CH₃ torsion in methyl fluoroformate: the A–E splitting

The CH₃ group of methyl fluoroformate (SMILES COC(=O)F), with the dihedral O–C–O–C near 0°, turns about its C–O bond. In cm⁻¹, on 2π-periodic functions,

H = −5.53 d²/dφ² + V, V = 362(1 − cos 3φ)/2 + 12(1 − cos 6φ)/2.

V was fitted to MP2/def2-TZVPP energies along a relaxed scan, and F = 5.53 comes from the reduced moment of inertia; the rounded numbers define H.

H mixes the waves exp(imφ) only within a class of m modulo 3. Let E_A and E_E be the lowest levels for m ≡ 0 and m ≡ 1, and bound δ = E_E − E_A. All claims are about this model, not about experiment.

Bounds, including derived ones, are rounded outwards (lower ones down, upper ones up). Widths, ratios and the difference of two Ritz values come from the printed numbers.

With c = cos 3φ, V = 193 − 181c − 12c² ≥ 0. The positive function exp(bc) has local energy Hψ/ψ = V + 49.77(bc − b²(1 − c²)). At b = 1.3 that is 108.8887 − 116.299c + 72.1113c², least at c = 0.806, so by Barta's inequality both levels are at least 61.99.

In plane waves the diagonal is 5.53m² + 187, and m is coupled to m ± 3 by −90.5 and to m ± 6 by −3. For E_E keep the 3 waves m = −2, 1, 4, whose diagonal entries are 209.12, 192.53, 275.48. The lowest eigenvector of this block is about (0.549, 0.753, 0.363), and gives E_E ≤ 83.0.

Since V ≥ 0 and E_E ≤ 83, on the omitted waves H − E_E is at least the diagonal matrix 5.53m² − 83, which is 55.25 at m = −5, 187.97 at m = 7, 270.92 at m = −8 and 470 at m = 10, and larger beyond. Eliminating them (a Schur complement) therefore takes at most Σₘ H_am H_mb/(5.53m² − 83) from the block, as a matrix in a and b. The corners lose 90.5²/55.25 + 3²/270.92 = 148.27 at m = −2 and 90.5²/187.97 + 3²/470 = 43.591 at m = 4; the off-diagonal entries beside them lose 4.91 and 1.44, and the diagonal loses 0.211 at m = 1. With 0.6 subtracted from its diagonal, the lowered block has the positive pivots 60.25, 40.61, 0.90. So E_E ≥ 0.6.

Keeping more waves of least |m| in each class gives:

waves | E_A | E_E | δ | width/final δ | time
1 | ≤ 187.0 | ≤ 192.6 | no bound | – | 1 ms
3 | [44.1, 80.3] | [0.6, 83.0] | [−80, 39] | 6700 | 8 ms
5 | [66.7, 67.9] | [66.3, 68.4] | [−1.6, 1.7] | 180 | 20 ms
7 | [67.109, 67.132] | [67.121, 67.168] | [−0.011, 0.059] | 3.9 | 30 ms
9 | [67.11380, 67.11403] | [67.13159, 67.13217] | [0.01756, 0.01837] | 0.045 | 50 ms
11 | [67.1138307, 67.1138321] | [67.1316776, 67.1316816] | [0.0178455, 0.0178509] | 0.00030 | 60 ms
13 | [67.11383090, 67.11383092] | [67.13167808, 67.13167811] | [0.01784716, 0.01784721] | 2.8×10⁻⁶ | 90 ms

With 1 wave the omitted floor, 49.77 at |m| = 3, is not above the rounded upper bound 187, so E_A has no Schur bound. Barta's bound misses E_A by 5.1, or 290 times δ, and the Schur bound overtakes it with 5 waves. The two levels' brackets separate with 9 waves. The difference of two Ritz values is no bound: with 7 waves it is 0.036. For methyl fluoroformate the splitting is 535.04 to 535.05 MHz, 0.00323 of the free rotor's value 5.53 cm⁻¹.

Changing one thing at a time:

change | waves | E_A | δ | lower end/0.01784716
CD₃ (F = 2.94) | 15 | [49.808, 49.809] | [0.0002630, 0.0002631] | 0.0147
CT₃ (F = 2.08) | 17 | [42.202, 42.203] | [1.408×10⁻⁵, 1.409×10⁻⁵] | 0.000789
cos 6φ term dropped | 11 | [63.819, 63.820] | [0.0199133, 0.0199145] | 1.12
coefficient 362 lowered to 310 | 11 | [62.256, 62.257] | [0.03519, 0.03521] | 1.97
coefficient 362 raised to 420 | 13 | [72.143, 72.144] | [0.008757, 0.008758] | 0.491

Without the term in cos 6φ H is Mathieu's operator with q = 362/49.77 ≈ 7.27346. The deep-well formula 298.62·√(2/π)·q^(3/4)·exp(−4√q) gives 0.02179, which is 1.09 times the certified 0.0199133.

Gaps and ratios use the printed bounds unless stated. Intermediate decimals and uncertified values are each rounded from full precision. The final splitting is the row with 13 waves.